Tsirelson's bound for a Bell operator with 5 + 4 observables

Hermitian operators Aᵢ on one system and Bⱼ on another all square to 1. Let E₀ be the least mean of H over all such operators and all states. Does the bound for numbers ±1 still hold?
  (a) H = A₁(B₁ + B₂) + A₂(B₁ − 3B₂ + 2B₃ − B₄) + A₃(B₁ + B₂ + 2B₃ − B₄) + A₄(B₁ − 3B₄) + A₅(2B₂ + 3B₃)
  (b) H = A₁(2B₁ + 2B₂) + A₂(2B₁ + 2B₂ + B₃ + B₄) + A₃(B₁ − 2B₂ − B₃ + B₄) + A₄(B₁ − B₄) + A₅(2B₂ − 2B₃)
  (c) H = A₁(2B₁ + B₂) + A₂(3B₁ + B₂ + 3B₃ − B₄) + A₃(3B₁ + 3B₂ − B₃ − B₄) + A₄(2B₁ − 3B₄) + A₅(3B₂ − 3B₃)

Bounds are rounded outwards (lower ones down, upper ones up). Percentages come from the rounded numbers as printed.

(a) Write H = Σ AᵢCᵢ. With numbers ±1, the best A's give −Σ|Cᵢ|, and B₁ = 1 loses nothing. The signs of the B's give Σ|Cᵢ| = 13 for ++++, 17 for +++−, 11 for ++−+, 11 for ++−−, 9 for +−++, 15 for +−+−, 11 for +−−+, 13 for +−−−. So classically H ≥ −17.

For operators, with braces for anticommutators,
  C₁² = 2 + {B₁, B₂}
  C₂² = 15 − 3{B₁, B₂} + 2{B₁, B₃} − {B₁, B₄} − 6{B₂, B₃} + 3{B₂, B₄} − 2{B₃, B₄}
  C₃² = 7 + {B₁, B₂} + 2{B₁, B₃} − {B₁, B₄} + 2{B₂, B₃} − {B₂, B₄} − 2{B₃, B₄}
  C₄² = 10 − 3{B₁, B₄}
  C₅² = 13 + 6{B₂, B₃}
Weights are chosen roughly in proportion to 1/√⟨Cᵢ²⟩ at a numerical minimum of ⟨H⟩. The anticommutators cancel or fit into squares: W = 2C₁² + C₂² + C₃² + C₄² + C₅² = 49 + 4{B₁, B₃} − 5{B₁, B₄} + 2{B₂, B₃} + 2{B₂, B₄} − 4{B₃, B₄} = 76 − [(B₂ − 2B₃ − 2B₄)² + 4(−B₁ + B₃)² + 5(B₁ + B₄)²] ≤ 76. As ⟨AᵢCᵢ⟩² ≤ ⟨Cᵢ²⟩, Cauchy–Schwarz gives ⟨H⟩² ≤ (1/2 + 1 + 1 + 1 + 1)·76 = 342, and E₀ ≥ −3√38 ≥ −18.4933.

In a singlet, spin components along unit vectors a and b have the mean product −a·b, so an Aᵢ along Cᵢ gives minus its length. With Pauli matrices Z and X, take B₁ = Z, B₂ = (1/2)Z + (√3/2)X, B₃ = Z, B₄ = −Z. Then
  C₁ = (3/2)Z + (√3/2)X, of length √3
  C₂ = (5/2)Z − (3√3/2)X, of length √13
  C₃ = (9/2)Z + (√3/2)X, of length √21
  C₄ = 4Z, of length 4
  C₅ = 4Z + √3 X, of length √19
and ⟨H⟩ = −4 − √3 − √13 − √19 − √21 ≤ −18.2790, which breaks the classical bound.

Hence −18.4933 ≤ E₀ ≤ −18.2790, a gap of 17% of the trial state's violation of the classical bound (18.279 − 17 = 1.279).

(b) The signs of the B's give Σ|Cᵢ| = 11 for ++++, 13 for +++−, 13 for ++−+, 13 for ++−−, 9 for +−++, 7 for +−+−, 5 for +−−+, 7 for +−−−. So classically H ≥ −13.

For operators,
  C₁² = 8 + 4{B₁, B₂}
  C₂² = 10 + 4{B₁, B₂} + 2{B₁, B₃} + 2{B₁, B₄} + 2{B₂, B₃} + 2{B₂, B₄} + {B₃, B₄}
  C₃² = 7 − 2{B₁, B₂} − {B₁, B₃} + {B₁, B₄} + 2{B₂, B₃} − 2{B₂, B₄} − {B₃, B₄}
  C₄² = 2 − {B₁, B₄}
  C₅² = 8 − 4{B₂, B₃}
Then W = 2C₁² + 2C₂² + 3C₃² + 6C₄² + 3C₅² = 93 + 10{B₁, B₂} + {B₁, B₃} + {B₁, B₄} − 2{B₂, B₃} − 2{B₂, B₄} − {B₃, B₄} = 116 − [(−B₁ + 2B₂ + B₃ + B₄)² + 8(B₁ − B₂)²] ≤ 116. So ⟨H⟩² ≤ (1/2 + 1/2 + 1/3 + 1/6 + 1/3)·116 = 638/3, and E₀ ≥ −14.5831.

Take B₁ = Z, B₂ = Z, B₃ = X, B₄ = −X. Then
  C₁ = 4Z, of length 4
  C₂ = 4Z, of length 4
  C₃ = −Z − 2X, of length √5
  C₄ = Z + X, of length √2
  C₅ = 2Z − 2X, of length 2√2
and ⟨H⟩ = −8 − 3√2 − √5 ≤ −14.4787, which breaks the classical bound.

Hence −14.5831 ≤ E₀ ≤ −14.4787, a gap of 7.1% of the trial state's violation of the classical bound (14.4787 − 13 = 1.4787).

(c) The signs of the B's give Σ|Cᵢ| = 14 for ++++, 22 for +++−, 16 for ++−+, 24 for ++−−, 14 for +−++, 18 for +−+−, 4 for +−−+, 8 for +−−−. So classically H ≥ −24.

For operators,
  C₁² = 5 + 2{B₁, B₂}
  C₂² = 20 + 3{B₁, B₂} + 9{B₁, B₃} − 3{B₁, B₄} + 3{B₂, B₃} − {B₂, B₄} − 3{B₃, B₄}
  C₃² = 20 + 9{B₁, B₂} − 3{B₁, B₃} − 3{B₁, B₄} − 3{B₂, B₃} − 3{B₂, B₄} + {B₃, B₄}
  C₄² = 13 − 6{B₁, B₄}
  C₅² = 18 − 9{B₂, B₃}
Then W = 5C₁² + 3C₂² + 2C₃² + 3C₄² + 3C₅² = 218 + 37{B₁, B₂} + 21{B₁, B₃} − 33{B₁, B₄} − 24{B₂, B₃} − 9{B₂, B₄} − 7{B₃, B₄} = 393 − [(1/15)(−21B₁ + 24B₂ + 15B₃ + 7B₄)² + (1/40)(−17B₁ + 8B₂ − 11B₄)² + (1/2456)(307B₁ + 305B₄)² + (766/921)B₄²] ≤ 393. So ⟨H⟩² ≤ (1/5 + 1/3 + 1/2 + 1/3 + 1/3)·393 = 6681/10, and E₀ ≥ −25.8477.

Take B₁ = Z, B₂ = (4/5)Z + (3/5)X, B₃ = −X, B₄ = −Z. Then
  C₁ = (14/5)Z + (3/5)X, of length √205/5
  C₂ = (24/5)Z − (12/5)X, of length 12√5/5
  C₃ = (32/5)Z + (14/5)X, of length 2√305/5
  C₄ = 5Z, of length 5
  C₅ = (12/5)Z + (24/5)X, of length 12√5/5
and ⟨H⟩ ≤ −25.5823, which breaks the classical bound.

Hence −25.8477 ≤ E₀ ≤ −25.5823, a gap of 17% of the trial state's violation of the classical bound (25.5823 − 24 = 1.5823).